H₅⁴⁺ as a centred square: a two-sided bound from Temple's inequality, with the next level bounded by Sturmians

An electron moves around these fixed nuclei, with positions (x, y, z) in bohr:
  1: charge 1 at (0, 0, 0)
  2: charge 1 at (1.2, 0, 0)
  3: charge 1 at (0, 1.2, 0)
  4: charge 1 at (−1.2, 0, 0)
  5: charge 1 at (0, −1.2, 0)
E is the ground-state energy. In atomic units, without the constant repulsion between the nuclei, H = −∇²/2 + V, where V is the sum over the nuclei of −(charge)/(distance from the nucleus). Write Δ for ∇².
A variational calculation with many Gaussians gives E ≈ −3.5889 (computed). It guides the search, but the proof does not rely on it. The task is to bound E from both sides, without a basis set. Proved bounds are rounded outwards at each step, and the window comes from the printed bounds.

Let E₁ be the next level among states that are even in x, y and z, as the lowest one is. On these states (H − E)(H − E₁) ≥ 0, as no level lies between. For a trial state with mean ⟨H⟩ < E₁ and variance σ² = ⟨H²⟩ − ⟨H⟩², that gives
  ⟨H⟩ − σ²/(E₁ − ⟨H⟩) ≤ E ≤ ⟨H⟩ (Temple's inequality).
E₁ may be replaced by a proved lower bound that is still above ⟨H⟩, but not by a variational estimate, which is too high. So first bound E₁ from below.

Let T = (k² − ∇²)/2. By the Birman–Schwinger principle, H has as many levels below −k²/2 as −kT⁻¹V has eigenvalues above k. For one nucleus of charge Z, that operator's eigenvalues are Z/n, and its eigenfunctions are the Sturmians of shell n, which are hydrogen-like orbitals that all have the exponent k. Keep the shells n ≤ N on each nucleus, and raise its other eigenvalues to Z/(N + 1). In the inner product ⟨f|T|g⟩, that gives
  −kT⁻¹V ≤ C + F,
where the number C is the sum of Z/(N + 1) over the nuclei, and F is the sum of Z(1/n − 1/(N + 1)) times the projection on each shell that is kept. F has finite rank, so its eigenvalues are those of a small matrix of the Sturmians' overlaps. These are polynomials times exponentials, such as (1 + kR) exp(−kR) for two 1s Sturmians a distance R apart. If C plus F's second largest eigenvalue on these states is at most k, then E₁ ≥ −k²/2. Each step tries one more shell on each group of nuclei, up to N = 3, and keeps the best if it gains enough. Here are the smallest such k, rounded up, as shells are added, where N is listed for the groups of nuclei {1} and {2, 3, 4, 5}:
  N | size of the matrix | C | k | F's two largest eigenvalues | −k²/2, rounded down
  1, 1 | 3 | 2.500 | 2.97 | 0.652, 0.464 | −4.42
  2, 1 | 4 | 2.333 | 2.81 | 0.805, 0.473 | −3.95
  1, 2 | 7 | 1.833 | 2.44 | 1.073, 0.602 | −2.98 (kept)
  2, 2 | 8 | 1.667 | 2.26 | 1.313, 0.587 | −2.56
  1, 3 | 15 | 1.500 | 2.2 | 1.488, 0.692 | −2.42 (kept)
  2, 3 | 16 | 1.333 | 2.01 | 1.769, 0.674 | −2.03 (kept)
One more step, not shown, raises the bound by less than 5% of its distance from the computed E, so it is not kept. At k = 2.01, the condition was verified in interval arithmetic, which proves E₁ ≥ −2.03.

Terms that are alike share a coefficient, and are written as sums:
  Σ is over all the nuclei
  Σ_B is over nuclei 2, 3, 4 and 5
  Σ_K is over the pairs (1, 2), (1, 3), (1, 4) and (1, 5), 1.2 apart
  Σ_L is over the pairs (2, 3), (2, 5), (3, 4) and (4, 5), 1.7 apart
  Σ_T is over the triples (1, 2, 3), (1, 2, 5), (1, 3, 4) and (1, 4, 5)
Inside a sum, a, b and d are the electron's distances from the first, second and third nucleus. So |∇a| = 1 and Δa = 2/a, and c = ∇a·∇b is the cosine of the angle between the directions to the two nuclei. Also r² = x² + y² + z².

Now take ψ = P, with P a combination of Slater-like functions, so that Hψ = VP − ΔP/2. The variance is the mean square of Hψ/ψ − ⟨H⟩, the deviation of the local energy. The tables of regions show where that is large, but do not steer the search. Each round scans a fixed list of functions, with exponents and constants sized from the variational calculation, skipping any that are nearly combinations of those in use. Of the candidates that do not raise ⟨H⟩ too far, it keeps the one that gives the least σ². The others shown are sampled afterwards, favouring a low σ² or ⟨H⟩ but leaving out near-ties with the one kept. These rounds are only computed, and the last state is then treated rigorously.

Using the computed E, draw an exponent at random near 0.9√(−2E), and round it. Start with equal orbitals on all the nuclei, P = Σ(exp(−2.6a)).
Then ⟨H⟩ ≈ −3.06 and σ² ≈ 9.5. Temple's correction is about 9.5/1.0 ≈ 9.5.

Round 1. The variance comes from these regions:
  region | probability | share of σ² | mean deviation there
  within 0.5 of nucleus 1 | 11% | 13% | 0.2
  within 0.5 of nucleus 2, 3, 4 or 5 | 30% | 76% | 2.2
  elsewhere | 59% | 11% | −1.2
Some of the candidates have these Laplacians:
  f = Σ_K((a + b)² exp(−1.3a − 1.3b)), Δf = Σ_K((4(a + b)/a − 2.6(a + b)²/a + 4(a + b)/b − 2.6(a + b)²/b + 4(1 + c) − 10.4(1 + c)(a + b) + 3.38(1 + c)(a + b)²) exp(−1.3a − 1.3b)).
  f = Σ_B(a³ exp(−2.6a)), Δf = Σ_B((12a − 20.8a² + 6.76a³) exp(−2.6a)).
  f = r² exp(−2.6√(1 + r²)), Δf = (6 + 6.76r⁴/(1 + r²) + 2.6r⁴/((1 + r²)√(1 + r²)) − 18.2r²/√(1 + r²)) exp(−2.6√(1 + r²)).
  f = exp(−2.6√(2 + r²)), Δf = (6.76r²/(2 + r²) + 2.6r²/((2 + r²)√(2 + r²)) − 7.8/√(2 + r²)) exp(−2.6√(2 + r²)).
With the coefficients that minimize σ² for each of the 82 candidates, the results include:
  function | its coefficient | ⟨H⟩ | σ²
  Σ_K((a + b)² exp(−1.3a − 1.3b)) | 0.98 | −3.392 | 0.476
  Σ_B(a³ exp(−2.6a)) | 3.6 | −2.921 | 1.12
  Σ_T(exp(−0.87a − 0.87b − 0.87d)) | 26 | −3.572 | 0.0714
  r² exp(−2.6√(1 + r²)) | 36 | −3.027 | 1.11
  exp(−2.6√(2 + r²)) | 100 | −3.573 | 0.211
Keep Σ_T(exp(−0.87a − 0.87b − 0.87d)). Rounded, P = Σ(exp(−2.6a)) + 30 Σ_T(exp(−0.87a − 0.87b − 0.87d)).
Then ⟨H⟩ ≈ −3.572 and σ² ≈ 0.072. Temple's correction is about 0.072/1.5 ≈ 0.048.

Round 2. The variance comes from these regions:
  region | probability | share of σ² | mean deviation there
  within 0.5 of nucleus 1 | 17% | 7% | 0.07
  within 0.5 of nucleus 2, 3, 4 or 5 | 13% | 22% | 0.10
  elsewhere | 70% | 71% | −0.04
Some of the candidates have these Laplacians:
  f = Σ_K((b² − a²) exp(−4b)), Δf = Σ_K((8a²/b − 24b − 16a² + 16ac + 16b²) exp(−4b)).
  f = Σ_K(exp(−1.3a − 1.3b)), Δf = Σ_K((−2.6/a − 2.6/b + 3.38(1 + c)) exp(−1.3a − 1.3b)).
  f = Σ_K(exp(−2.6a − 1.3b)), Δf = Σ_K((−5.2/a − 2.6/b + 1.69(5 + 4c)) exp(−2.6a − 1.3b)).
  f = Σ_L((a² − b²) exp(−10a) + (b² − a²) exp(−10b)), Δf = Σ_L((−60a + 20b²/a + 100a² − 100b² + 40bc) exp(−10a) + (20a²/b − 60b − 100a² + 40ac + 100b²) exp(−10b)).
  f = Σ_K((a + b) exp(−1.3a − 1.3b)), Δf = Σ_K((2/a − 2.6(a + b)/a + 2/b − 2.6(a + b)/b − 5.2(1 + c) + 3.38(1 + c)(a + b)) exp(−1.3a − 1.3b)).
With the coefficients that minimize σ² for each of the 81 candidates, the results include:
  function | its coefficient | ⟨H⟩ | σ²
  Σ_K((b² − a²) exp(−4b)) | no gain (meaning under about 1%)
  Σ_K(exp(−1.3a − 1.3b)) | no gain
  Σ_K((a + b)² exp(−1.3a − 1.3b)) | 0.57 | −3.5864 | 0.0216
  Σ_K(exp(−2.6a − 1.3b)) | no gain
  Σ_L((a² − b²) exp(−10a) + (b² − a²) exp(−10b)) | 0.017 | −3.5730 | 0.0683
  Σ_K((a + b) exp(−1.3a − 1.3b)) | 2.7 | −3.5882 | 0.0105
Keep Σ_K((a + b) exp(−1.3a − 1.3b)). Rounded, P = Σ(exp(−2.6a)) + 10 Σ_T(exp(−0.87a − 0.87b − 0.87d)) + 2.7 Σ_K((a + b) exp(−1.3a − 1.3b)).
Then ⟨H⟩ ≈ −3.5882 and σ² ≈ 0.011. Temple's correction is about 0.011/1.6 ≈ 0.0069.
One more round finds a smaller σ², but it is below the search's preset floor on σ², so that state is not kept, and the search stops.

For the last state kept, integration with interval arithmetic on boxes, with separate bounds at the nuclei and far away, gives −3.58878 ≤ ⟨H⟩ ≤ −3.58754 and σ² ≤ 0.0107. Temple's correction is at most 0.0107/1.55 ≤ 0.00691, which proves −3.59569 ≤ E ≤ −3.58754, a window of 0.0082.